A correlation in the hard-core lattice gas on the triangular lattice with two types of bond

The infinite triangular lattice has sites A, B and C in each cell (x,y). With a bare letter meaning cell 0, the bonds of type 1 are the translates of A–B, A–B(−1,0), A–B(0,−1), A–C, A–C(0,−1) and A–C(1,−1); those of type 2 are the translates of B–C, B–C(1,0) and B–C(1,−1). Each site holds n = 0 or 1 particles. The Boltzmann weight has a factor (1 − nᵢnⱼ) for each bond of type 1 and (2/3)^(nᵢnⱼ) for each bond of type 2. Bound ⟨nᵢnⱼ⟩ on sites B and C, averaged over the lattice's symmetries, in any periodic Gibbs state.

Bounds are rounded outwards (lower ones down, upper ones up), and the gaps between them come from the printed numbers.

Averaging over lattice symmetries keeps a state Gibbs. In a Gibbs state any finite set of free sites has Boltzmann probabilities given its boundary (the Dobrushin–Lanford–Ruelle equations), but the boundary's distribution is unknown. So any quantity's average lies between its least and greatest conditional mean, and terms that average to zero by symmetry may be added to it first. The tables give these conditional means, with one boundary state for each distinct row of means, and in each ⟨X⟩ is the wanted average. Boundary states that break an exclusion, or leave the free sites no allowed state, cannot occur and are left out.

Let site 0 = B be free, with the boundary 1 = A, 2 = A(1,0), 3 = A(0,1), 4 = C, 5 = C(1,0), 6 = C(1,−1). Take X = (n₀n₄ + n₀n₅ + n₀n₆)/3, Y = n₀ and V = (n₄ + n₅ + n₆)/3. By symmetry ⟨Y⟩ = ⟨V⟩.
boundary | odds 0:1 | X | Y | V | X + (1/6)(Y − V)
000000 | 1:1 | 0 | 1/2 | 0 | 0.083
000001 | 3:2 | 2/15 | 2/5 | 1/3 | 0.144
000011 | 9:4 | 8/39 | 4/13 | 2/3 | 17/117
000111 | 27:8 | 8/35 | 8/35 | 1 | 0.100
001000 | 1:0 | 0 | 0 | 0 | 0
001001 | 1:0 | 0 | 0 | 1/3 | −0.056
X is least at 000000, 001000 and 001001, so ⟨X⟩ ≥ 0. X + (1/6)(Y − V) is greatest at 000011, so ⟨X⟩ ≤ 17/117.

Let sites 0 = B and 1 = C be free, with the boundary 2 = A, 3 = A(1,0), 4 = A(0,1), 5 = C(1,0), 6 = C(1,−1), 7 = A(−1,1), 8 = B(−1,0), 9 = B(−1,1). Take X = n₀n₁ and Y = (n₀n₅ + n₀n₆ + n₁n₈ + n₁n₉)/4. By symmetry ⟨X⟩ = ⟨Y⟩.
boundary | odds 00:01:10:11 | X | Y | X − (X − Y) | X − (2/7)(X − Y)
00000000 | 3:3:3:2 | 2/11 | 0 | 0 | 0.130
00000001 | 9:6:9:4 | 1/7 | 5/56 | 0.089 | 0.128
00000011 | 27:12:27:8 | 4/37 | 5/37 | 0.135 | 0.116
00000100 | 1:0:1:0 | 0 | 0 | 0 | 0
00001001 | 27:18:18:8 | 8/71 | 13/71 | 0.183 | 66/497
00001011 | 81:36:54:16 | 16/187 | 87/374 | 0.233 | 0.128
00001100 | 3:0:2:0 | 0 | 1/10 | 0.100 | 0.029
00011011 | 243:108:108:32 | 32/491 | 140/491 | 0.285 | 0.128
00011100 | 9:0:4:0 | 0 | 2/13 | 0.154 | 0.044
X − (X − Y) is least at 00000000 and 00000100, so ⟨X⟩ ≥ 0. X − (2/7)(X − Y) is greatest at 00001001, so ⟨X⟩ ≤ 66/497.

Using every such identity gives a linear program for the boundary states' probabilities. Each row below adds one set of free sites, which replaces any that it contains. Gaps are relative to |⟨nᵢnⱼ⟩|, which is 0.105 at the last row's midpoint.
region added | unknowns | ⟨nᵢnⱼ⟩ ≥ | ⟨nᵢnⱼ⟩ ≤ | gap | time
each single site | 21 | 0.000 | 0.145 | 138% | <0.01 s
B, C | 33 | 0.000 | 0.132 | 126% | 0.01 s
B(−1,0), A | 82 | 0.096 | 0.113 | 16% | 0.02 s
C(0,−1), B(−1,0), A | 76 | 0.099 | 0.110 | 10% | 0.02 s
B(1,−1), C(1,−1), B | 148 | 0.1012 | 0.1067 | 5.2% | 0.05 s
B(0,−1), C(0,−1), B(−1,0), A | 102 | 0.1014 | 0.1063 | 4.7% | 0.02 s
B(0,−1), C(0,−1), B(−1,0), A, C | 127 | 0.1015 | 0.1061 | 4.4% | 0.05 s
B(0,−1), C(0,−1), B(−1,0), A, B, C | 178 | 0.1015 | 0.1060 | 4.3% | 0.1 s
B(0,−1), C(0,−1), C(1,−1), B(−1,0), A, B, C | 47 | 0.1015 | 0.1060 | 4.3% | 0.04 s
B(0,−1), C(0,−1), C(1,−1), B(−1,0), A, B, C, A(0,1) | 487 | 0.10471 | 0.10559 | 0.84% | 2 s

In row 8, the range is [0.0000, 0.1554] from one region and its own symmetries alone, [0.0000, 0.1200] with identities between single sites and [0.1013, 0.1062] with those between pairs. With the weight (2/3)^(nᵢnⱼ) changed to w^(nᵢnⱼ), row 8 gives [0.0310, 0.0360] at w = 1/3, [0.0603, 0.0653] at w = 1/2, [0.1443, 0.1487] at w = 4/5 and [0.1725, 0.1770] at w = 7/8.